Completing the square for HeH₈⁹⁺ as a centred tetrahedron with a larger concentric tetrahedron

Nucleus 1 (charge 2) is at the origin; nuclei 2–5 (charge 1) are 0.64 from the origin along (1,1,1), (1,−1,−1), (−1,1,−1) and (−1,−1,1); nuclei 6–9 (charge 1) are 1.28 from the origin along (1,1,1), (1,−1,−1), (−1,1,−1) and (−1,−1,1). They are held fixed. An electron in ℝ³, at distances r₁, …, r₉ from them, has H = −½Δ − 2/r₁ − 1/r₂ − … − 1/r₉ in atomic units. We bound its ground energy E from below by an inequality that holds point by point.

Bounds are rounded outwards (lower ones down, upper ones up). Gaps, and the percentages of them closed, come from the printed numbers.

For any real vector field F, ‖∇ψ + Fψ‖² ≥ 0 shows that E is at least the infimum of W = V + ½div F − ½|F|², V being H's potential. With unit vectors uᵢ pointing away from the nuclei, div uᵢ = 2/rᵢ. So F = 2u₁ + u₂ + u₃ + u₄ + u₅ + u₆ + u₇ + u₈ + u₉ cancels V exactly, but reaches |F| = 10 far away and proves only E ≥ −50.

The point group Td makes the sites within {2–5} and {6–9} equivalent. The distances are
site | to 1 | to 2–5 | to 6–9
1 | – | 0.64 (×4) | 1.28 (×4)
2 | 0.64 | 1.05 (×3) | 0.64, 1.61 (×3)
6 | 1.28 | 0.64, 1.61 (×3) | 2.09 (×3)

Keep those cusps but let F = Σ fᵢuᵢ weaken with tᵢ = rᵢ/(rᵢ + 1). Then V + ½div F = Σ [(fᵢ − Zᵢ)/rᵢ + ½uᵢ·∇fᵢ], Zᵢ being the charges. Tuning the coefficients, and then searching among round ones nearby, gives
f₁ = 2 − 0.9t₁ + 1.9t₁² + 4.9t₁(t₂+t₃+t₄+t₅) + 1.9t₁(t₆+t₇+t₈+t₉),
f₂ = 1 − 4.6t₂ + 3.7t₂t₁ + 1.5t₂(t₃+t₄+t₅) + 2.2t₂t₆ − 0.7t₂(t₇+t₈+t₉),
f₆ = 1 − 2.2t₆ − 5.7t₆² + 1.1t₆t₁ − 2.8t₆t₂ − 2.1t₆(t₃+t₄+t₅) + 1.2t₆(t₇+t₈+t₉),
and the others by symmetry. Far away every t is 1, so Σ fᵢ = 30.2 + 4×4.7 + 4×(−11.3) = 3.8 and W = −7.22. At some nearer points, in floating point, with W from the two rounded columns before it:
point | all tᵢ | all fᵢ | V + ½div F | ½F² | W
midway 1–2 | 0.24 0.24 0.45 0.45 0.45 0.49 0.59 0.59 0.59 | 4.81 0.55 0.16 0.16 0.16 −1.99 −3.06 −3.06 −3.06 | −8.845 | 1.526 | −10.371
midway 2–6 | 0.49 0.24 0.57 0.57 0.57 0.24 0.65 0.65 0.65 | 8.73 0.74 0.79 0.79 0.79 −0.21 −4.18 −4.18 −4.18 | −7.364 | 2.700 | −10.064
midway 2–3 | 0.27 0.34 0.34 0.48 0.48 0.53 0.53 0.60 0.60 | 5.22 0.41 0.41 0.20 0.20 −2.42 −2.42 −3.30 −3.30 | −8.083 | 2.745 | −10.828
midway 2–7 | 0.38 0.45 0.24 0.52 0.52 0.57 0.45 0.63 0.63 | 6.80 0.46 0.70 0.40 0.40 −2.95 −1.65 −3.64 −3.64 | −7.410 | 3.359 | −10.769
midway 6–7 | 0.42 0.39 0.39 0.55 0.55 0.51 0.51 0.64 0.64 | 7.74 0.64 0.64 0.57 0.57 −2.43 −2.43 −3.99 −3.99 | −6.419 | 4.510 | −10.929
At a nucleus W stays finite, but can depend on the direction of approach: −10.96 at 1, −10.44 ± 0.53 at 2 and −10.07 ± 0.79 at 6. The lowest value that a search finds is −10.977, at the distances 0.24, 0.60, 0.60, 0.88, 0.60, 1.2, 1.2, 1.5, 1.2 from the nuclei. Points prove nothing between them, so interval arithmetic covers space, up to symmetry, with about 300000 boxes, and proves W ≥ −10.98 in all of them and beyond. Hence E ≥ −10.98.

W is concave in the coefficients, so tuning them is a convex problem. The proved floors below come from unrounded coefficients, tuned with a penalty on their size and a margin far away to spare boxes; the last column is the optimum without those, on sample points and uncertified. If ten million boxes give no proof, the penalty is raised, and the table counts only the last try. Gaps are measured from the top of −10.7519 ≤ E ≤ −10.7478, which 20 Sturmian shells give in 1.8 s.
terms in fᵢ | coefficients | E ≥ | gap/(−E) | boxes | time | optimum
tᵢ | 3 | −12.8 | 19% | 2000 | 0.2 s | −12.7
up to tᵢ² | 6 | −11.55 | 7.5% | 40000 | 0.4 s | −11.53
up to tᵢ⁴ | 12 | −11.07 | 3.0% | 2000000 | 3.3 s | −11.00
up to tᵢ², tᵢtⱼ | 16 | −10.846 | 0.91% | 6000000 | 55 s | −10.779
up to tᵢ³, tᵢtⱼ | 19 | −10.817 | 0.64% | 8000000 | 73 s | −10.771
up to tᵢ⁴, tᵢtⱼ, tᵢ²tⱼ, tᵢtⱼ² | 42 | −10.817 | 0.64% | 2000000 | 18 s | −10.751
Row 6's own tuning proved only −10.849, so it shows the floor of an earlier field in its family.

From the optimum −11.53, two more powers of tᵢ close 68% of the gap, and the products tᵢtⱼ instead close 96%. Leaving out one product and its symmetric partners lowers the optimum −10.779 to −10.853 for t₁t₂ (0.64 apart), −10.806 for t₁t₆ (1.28 apart), −10.806 for t₂t₇ (1.61 apart), −10.803 for t₆t₇ (2.09 apart), −10.795 for t₂t₃ (1.05 apart) and −10.792 for t₂t₆ (0.64 apart).